Free energy of a lattice gas with plaquette interactions

Each site of the infinite square lattice is empty (0) or occupied (1). Every 2×2 block has Boltzmann weight 2 with one particle or three particles; 1 with just a diagonal pair or four particles; and is otherwise forbidden. Bound κ = lim Z^(1/N), where Z sums these weights on a rectangle of N sites with free boundaries. The free energy per site is −kT ln κ.

Bounds are rounded outwards (lower ones down, upper ones up), and the gaps between them come from the printed numbers.

Let λₙ and μₙ be the growth factors of Z per row on an open strip and on a cylinder, with rows of n sites. Building Z column by column instead uses a matrix S that is symmetric, because the weights are mirror symmetric. Rayleigh's principle for S, with half of a strip as trial vector, gives κ^(n−m) ≥ λₙ/λₘ for odd m < n, and tr Sⁿ gives κⁿ ≤ μₙ for even n (Calkin–Wilf).

Each growth factor is the top eigenvalue of a transfer matrix T. Rows equivalent under spatial symmetry form one class. Entry (i, j) sums the weights of all rows of class j that can follow one of class i. Rows that are forbidden, or that nothing can follow, are left out.

Strip of 1, on 0, 1: T = [1 1; 1 1], so λ₁ = 2.
Strip of 2, on 00, 01, 11: T = [0 4 0; 2 1 2; 0 4 1] has the characteristic factor x³ − 2x² − 15x + 8, so λ₂ ≈ 4.7853.
Cylinder of 2, joined both ways round, on 00, 01, 11: T = [0 8 0; 4 1 4; 0 8 1] has the characteristic factor x³ − 2x² − 63x + 32, so μ₂ ≈ 8.7686.
Strip of 3, on 000, 001, 010, 011, 101, 111: T = [0 0 4 0 4 0; 0 4 2 4 0 0; 4 4 0 0 1 4; 0 4 0 4 2 2; 4 0 1 4 0 4; 0 0 4 4 4 1] maps (10, 11, 14, 14, 15, 16) to (116, 128, 163, 162, 174, 188), so 162/14 ≤ λ₃ ≤ 188/16. Numerically, λ₃ ≈ 11.632.
Cylinder of 3, on 001, 011, 111: T = [8 0 0; 0 8 4; 0 12 1] has the characteristic factor x² − 9x − 40, so μ₃ = (9 + √241)/2 ≈ 12.262.
Strip of 4, on 0000, 0001, 0010, 0011, 0101, 0110, 0111, 1001, 1011, 1111: T = [0 0 0 0 16 0 0 0 0 0; 0 0 8 0 4 0 0 0 8 0; 0 8 4 0 2 0 8 4 0 0; 0 0 0 0 4 8 4 8 0 0; 8 4 2 4 1 0 4 0 2 8; 0 0 0 16 0 0 0 0 8 4; 0 0 8 4 4 0 4 0 10 2; 0 0 8 16 0 0 0 0 0 0; 0 8 0 0 2 4 10 0 4 4; 0 0 0 0 16 4 4 0 8 1] maps (25, 29, 33, 31, 44, 38, 47, 27, 47, 52) to (704, 816, 936, 884, 1248, 1080, 1326, 760, 1338, 1472), so 816/29 ≤ λ₄ ≤ 884/31. Numerically, λ₄ ≈ 28.337.
Cylinder of 4, on 0000, 0001, 0011, 0101, 0111, 1111: T = [0 0 0 32 0 0; 0 16 0 4 16 0; 0 0 32 0 0 0; 16 8 0 1 8 16; 0 16 0 4 24 4; 0 0 0 32 16 1] has the characteristic factor x⁵ − 42x⁴ − 943x³ + 40536x² − 117888x − 458752, so μ₄ ≈ 44.000.
Cylinder of 6, on 000000, 000001, 000011, 000101, 000111, 001001, 001011, 001111, 010101, 010111, 011011, 011111, 111111: T = [0 0 0 0 0 0 0 0 128 0 0 0 0; 0 0 0 64 0 0 0 0 16 64 0 0 0; 0 0 0 0 0 0 128 0 0 0 0 0 0; 0 64 0 16 0 16 0 0 4 32 0 64 0; 0 0 0 0 0 64 0 0 16 32 64 16 0; 0 0 0 32 128 32 0 0 0 0 0 0 0; 0 0 64 0 0 0 48 80 0 0 0 0 0; 0 0 0 0 0 0 160 32 0 0 0 0 0; 64 48 0 12 48 0 0 0 1 12 0 48 64; 0 64 0 32 32 0 0 0 4 24 16 100 16; 0 0 0 0 128 0 0 0 0 32 32 64 16; 0 0 0 64 16 0 0 0 16 100 32 56 4; 0 0 0 0 0 0 0 0 128 96 48 24 1], so μ₆ ≈ 243.35.

Each eigenvalue lies between a Rayleigh quotient and the largest ratio (Tv)ᵢ/vᵢ of a positive vector (Collatz–Wielandt), and what follows uses those enclosures unrounded, or the exact values. The table skips some odd n, takes the best m, and gives the least gap so far in ln κ over the estimated entropy, Δ ≈ 0.36 per site.
n | m | κ ≥ | κ ≤ | gap/Δ | time
2 | 1 | 2.3926 | 2.9612 | 59% | <0.01 s
3 | 1 | 2.4116 | – | 57% | <0.01 s
4 | 3 | 2.4361 | 2.5756 | 15% | <0.01 s
5 | 3 | 2.4409 | – | 15% | <0.01 s
6 | 5 | 2.4491 | 2.4987 | 5.6% | <0.01 s
8 | 7 | 2.4562 | 2.4777 | 2.4% | <0.01 s
10 | 9 | 2.4606 | 2.4711 | 1.2% | 0.02 s
12 | 11 | 2.4633 | 2.4689 | 0.63% | 0.06 s
14 | 13 | 2.4649 | 2.4680 | 0.35% | 0.2 s
16 | 15 | 2.4659 | 2.4677 | 0.20% | 0.7 s

Parity matters here: μ₃^(1/3) = 2.306 is below κ. The trial vector may also weight the states 0, 1 along each side of the strip: (3, 4) lifts √(λ₃/λ₁) from 2.4116 to 2.4366, and (1, 2) lifts √(λ₅/λ₃) from 2.4409 to 2.4544.

Altogether 0.90255 ≤ ln κ ≤ 0.90329. With all weights raised to the powers 1 ∓ 0.1, μ₁₆ gives κ ≤ 2.3392 and κ ≤ 2.6059. As ln κ is convex in that power, chords to κ ≥ 2.4659 bound its slope, the mean log weight per site: 0.527 ≤ ⟨ln w⟩ ≤ 0.553. So the entropy has 0.349 ≤ ln κ − ⟨ln w⟩ ≤ 0.377.